Density-matrix bounds for NaAlH₂ as the orbital space grows

The model geometry is planar C2v, with these bond lengths in Å: Na–Al 2.92; each Al–H 1.62. Angle: H1–Al–H2 108°. H(M) is the Coulomb Hamiltonian of 6 electrons in the 3 highest filled orbitals of restricted Hartree–Fock/cc-pVDZ and the first M − 3 of their MP2 natural virtual orbitals, with 10 inner orbitals (6 a₁, 2 b₁, 2 b₂) kept full. This finite model is defined by its integrals in double precision, and its lower bounds say nothing about the continuum.

Orbitals (C2v labels; main atomic weights; outer means beyond the valence shells):
1 (a₁): σ(Al–H); H 1s 47%, Al 3s 47%
2 (b₂): σ(Al–H); H 1s 63%, Al 3p 36%
3 (a₁): σ(Na–Al); Al 3p 50%, Na 3s 26%
4 (a₁): σ*(Na–Al); Na 3s 46%, Al 3s 29%, non-valence 11%
5 (b₁): Al 3pπ
6 (b₂): σ*(Al–H); Al 3p 59%, H 1s 31%
7 (a₁): σ*(Na–Al, Al–H); Al 3p 40%, H 1s 32%
8 (a₁): outer Al d
9 (b₂): outer
10 (b₁): partly outer
11 (a₁): outer
12 (a₂): outer Al d
13 (b₂): outer
14 (b₂): outer H p

E(M) is its lowest singlet eigenvalue, in millihartree (mEh) from the Hartree–Fock determinant Φ, at −404.8997 hartree. How tight are the lower bounds at M = 4, 6, 7, 8, 10, 12 and 14, and does a bound for one space hold in the next?

Energy bounds are rounded outwards (lower ones down, upper ones up), and the tabulated MP2, CCSD and CCSD(T) energies towards E. The gaps and percentages that follow come from the printed numbers, and are rounded up where marked ≤.

⟨H⟩ is linear in the one- and two-electron density matrices (the moments), so its minimum under conditions that every state obeys is a lower bound, here certified in interval arithmetic. The minimizing moments are called the optimum. With annihilators a, occupations n = a†a and their total N, ⟨B†B⟩ ≥ 0 for any linear combination B of monomials aa (D), a†a† (Q) or a†a (G). For aaa (T1) or a†aa (T2), the three-electron terms cancel in ⟨B†B + BB†⟩ ≥ 0. The moments are spin-invariant, and obey the sum rules ⟨X(N − 6)⟩ = ⟨XS_z⟩ = 0 for X = 1 or a†a.

The MP2 occupations of orbitals 4 to 14 are 0.017, 0.016, 0.016, 0.011, 0.0074, 0.0058, 0.0053, 0.0045, 0.0045, 0.0039, 0.0021. Full CI gives the trial states Ψ, which are numerically exact.
M | determinants | totally symmetric singlet functions | distinct moments | E ≤
4 | C(4,3)² = 16 | 7 | 53 | −6.6032
6 | C(6,3)² = 400 | 56 | 135 | −26.8764
7 | C(7,3)² = 1,225 | 152 | 245 | −42.5908
8 | C(8,3)² = 3,136 | 366 | 421 | −49.655
10 | C(10,3)² = 14,400 | 1,338 | 821 | −59.378
12 | C(12,3)² = 48,400 | 4,089 | 1,533 | −76.63
14 | C(14,3)² = 132,496 | 10,760 | 2,845 | −91.30

Lower bounds, each with its gap over the correlation energy −E(M) and its seconds (– was not run):
M | DQ | DQG | DQG+T1 | DQG+T1+T2
4 | −6.6033 (≤ 0.0016%, 0.02) | −6.6033 (≤ 0.0016%, 0.03) | −6.6033 (≤ 0.0016%, 0.04) | −6.6033 (≤ 0.0016%, 0.08)
6 | −43.86 (63%, 0.05) | −28.91 (7.6%, 0.08) | −27.325 (1.7%, 0.1) | −26.8938 (0.065%, 0.5)
7 | −92.0 (116%, 0.07) | −51.75 (22%, 0.1) | −44.466 (4.4%, 0.2) | −42.6742 (0.20%, 0.9)
8 | −148.5 (199%, 0.1) | −62.03 (25%, 0.2) | −54.00 (8.8%, 0.4) | −49.872 (0.44%, 2.4)
10 | −231.6 (290%, 0.3) | −75.25 (27%, 0.4) | −69.61 (17%, 1.4) | −59.761 (0.65%, 14)
12 | −300 (291%, 1.8) | −92.78 (21%, 3.3) | −88.53 (16%, 6.2) | –
14 | −326 (257%, 28) | −103.38 (13%, 26) | – | –
At M = 4 there are only two holes, for which Q is exact.

At M = 6 (moments are uncertified), the DQG optimum violates T1, for example on orbitals 2 [σ(Al–H)], 3 [σ(Na–Al)], 5 [Al 3pπ] and 6 [σ*(Al–H)]. Take B₁ = a₆↑a₅↓a₅↑, B₂ = a₆↑a₃↓a₃↑ and B₃ = a₆↑a₂↓a₂↑ (braces are anticommutators).
rounded mean of | Ψ | DQG
{B₁†, B₁} = n₅↑n₅↓n₆↑ + (1−n₅↑)(1−n₅↓)(1−n₆↑) = 1 − n₅↑ − n₅↓ − n₆↑ + n₅↑n₅↓ + n₅↑n₆↑ + n₅↓n₆↑ | 0.9648 | 0.9656
{B₂†, B₂} = n₃↑n₃↓n₆↑ + (1−n₃↑)(1−n₃↓)(1−n₆↑) | 0.0326 | 0.0325
{B₃†, B₃} = n₂↑n₂↓n₆↑ + (1−n₂↑)(1−n₂↓)(1−n₆↑) | 0.0055 | 0.0014
{B₁†, B₂} = [n₆↑ + (1−n₆↑)]a†₅↑a†₅↓a₃↓a₃↑ = a†₅↑a†₅↓a₃↓a₃↑ | −0.1428 | −0.1471
{B₁†, B₃} = [n₆↑ + (1−n₆↑)]a†₅↑a†₅↓a₂↓a₂↑ = a†₅↑a†₅↓a₂↓a₂↑ | −0.0026 | 0.0045
{B₂†, B₃} = [n₆↑ + (1−n₆↑)]a†₃↑a†₃↓a₂↓a₂↑ = a†₃↑a†₃↓a₂↓a₂↑ | 0.0055 | 0.0052
For B = B₁ + 5B₂ − 9B₃, the last column gives ⟨B†B + BB†⟩ = 0.9656 + 25×0.0325 + 81×0.0014 − 10×0.1471 − 18×0.0045 − 90×0.0052 = −0.1285, against 0.3491 in Ψ. Alone, this 3×3 block gives E ≥ −28.857, closing 2.6% of the gap.

At M = 6, the DQG optimum violates T2, for example on orbitals 2 [σ(Al–H)], 4 [σ*(Na–Al)] and 6 [σ*(Al–H)]. Take B₁ = a†₆↓a₄↑a₂↑ and B₂ = a†₄↓a₆↑a₂↑.
rounded mean of | Ψ | DQG
{B₁†, B₁} = n₂↑n₄↑(1−n₆↓) + (1−n₂↑)(1−n₄↑)n₆↓ = n₆↓ + n₂↑n₄↑ − n₂↑n₆↓ − n₄↑n₆↓ | 0.0104 | 0.0119
{B₂†, B₂} = n₂↑(1−n₄↓)n₆↑ + (1−n₂↑)n₄↓(1−n₆↑) | 0.0055 | 0.0028
{B₁†, B₂} = −[n₂↑ + (1−n₂↑)]a†₄↑a†₄↓a₆↓a₆↑ = −a†₄↑a†₄↓a₆↓a₆↑ | −0.0074 | −0.0071
In the last column the cross term's size exceeds the Cauchy–Schwarz limit √(0.0119×0.0028) = 0.0058. For B = B₁ + 2B₂, ⟨B†B + BB†⟩ = 0.0119 + 4×0.0028 − 4×0.0071 = −0.0053, against 0.0028 in Ψ. Alone, this 2×2 block gives E ≥ −28.802, closing 5.3% of the gap.

At M = 7, the DQG optimum violates T1, for example on orbitals 1, 2 [σ(Al–H)], 3 [σ(Na–Al)], 4 [σ*(Na–Al)] and 6 [σ*(Al–H)]. Take B₁ = a₄↓a₃↑a₁↑ and B₂ = a₆↓a₃↑a₂↑.
rounded mean of | Ψ | DQG
{B₁†, B₁} = n₁↑n₃↑n₄↓ + (1−n₁↑)(1−n₃↑)(1−n₄↓) = 1 − n₁↑ − n₃↑ − n₄↓ + n₁↑n₃↑ + n₁↑n₄↓ + n₃↑n₄↓ | 0.0031 | 0.0039
{B₂†, B₂} = n₂↑n₃↑n₆↓ + (1−n₂↑)(1−n₃↑)(1−n₆↓) | 0.0025 | 0.0011
{B₁†, B₂} = [n₃↑ + (1−n₃↑)]a†₁↑a†₄↓a₆↓a₂↑ = a†₁↑a†₄↓a₆↓a₂↑ | 0.0021 | 0.0043
In the last column the cross term's size exceeds the Cauchy–Schwarz limit √(0.0039×0.0011) = 0.0021. For B = B₁ − B₂, ⟨B†B + BB†⟩ = 0.0039 + 0.0011 − 2×0.0043 = −0.0036, against 0.0014 in Ψ. Alone, this 2×2 block gives E ≥ −51.62, closing 1.4% of the gap.

At M = 7, the DQG optimum violates T2, for example on orbitals 1, 2 [σ(Al–H)], 4 [σ*(Na–Al)], 6 [σ*(Al–H)] and 7 [σ*(Na–Al, Al–H)]. Take B₁ = a†₂↑a₇↑a₆↑ and B₂ = a†₄↓a₇↑a₁↓.
rounded mean of | Ψ | DQG
{B₁†, B₁} = (1−n₂↑)n₆↑n₇↑ + n₂↑(1−n₆↑)(1−n₇↑) = n₂↑ − n₂↑n₆↑ − n₂↑n₇↑ + n₆↑n₇↑ | 0.9766 | 0.9835
{B₂†, B₂} = n₁↓(1−n₄↓)n₇↑ + (1−n₁↓)n₄↓(1−n₇↑) | 0.0060 | 0.0000
{B₁†, B₂} = [n₇↑ + (1−n₇↑)]a†₄↓a†₆↑a₂↑a₁↓ = a†₄↓a†₆↑a₂↑a₁↓ | 0.0287 | 0.0525
In the last column B₂ has a mean square of about zero, which by Cauchy–Schwarz leaves no room for such a cross term. For B = B₁ − 12B₂, ⟨B†B + BB†⟩ = 0.9835 + 144×0.0000 − 24×0.0525 = −0.2765, against 1.1518 in Ψ. Alone, this 2×2 block gives E ≥ −51.60, closing 1.6% of the gap.

The best bounds enclose the fall in E at each step. The last two columns name the first trial state that lies below the smaller space's lower bound.
step | at least | at most | undercuts DQG | undercuts DQ
4 → 6 | −6.6033 − (−26.8764) = 20.2731 | −6.6032 − (−26.8938) = 20.2906 | M = 6 | M = 6
6 → 7 | −26.8938 − (−42.5908) = 15.697 | −26.8764 − (−42.6742) = 15.7978 | M = 7 | M = 8
7 → 8 | −42.6742 − (−49.655) = 6.9808 | −42.5908 − (−49.872) = 7.2812 | M = 10 | none here
8 → 10 | −49.872 − (−59.378) = 9.506 | −49.655 − (−59.761) = 10.106 | M = 12 | none here
10 → 12 | −59.761 − (−76.63) = 16.869 | −59.378 − (−88.53) = 29.152 | M = 12 | none here
12 → 14 | −88.53 − (−91.30) = 2.77 | −76.63 − (−103.38) = 26.75 | none here | none here
So a bound does not carry over: the best one for M = 4, 6, 7, 8, 10 or 12 is provably false in the next space.

Floating-point approximations, and the side of E(M) on which the bounds put them:
M | MP2 | CCSD | CCSD(T)
4 | −4.3 above | −6.6033 undecided | −6.6033 undecided
6 | −17.1 above | −26.826 above | −26.847 above
7 | −26.7 above | −42.31 above | −42.475 above
8 | −32.8 above | −49.09 above | −49.457 above
10 | −41.3 above | −58.60 above | −59.12 above
12 | −54.1 above | −75.73 above | −76.36 above
14 | −64.4 above | −90.37 above | −91.03 above
With all 33 virtual orbitals, MP2 gives −77.9.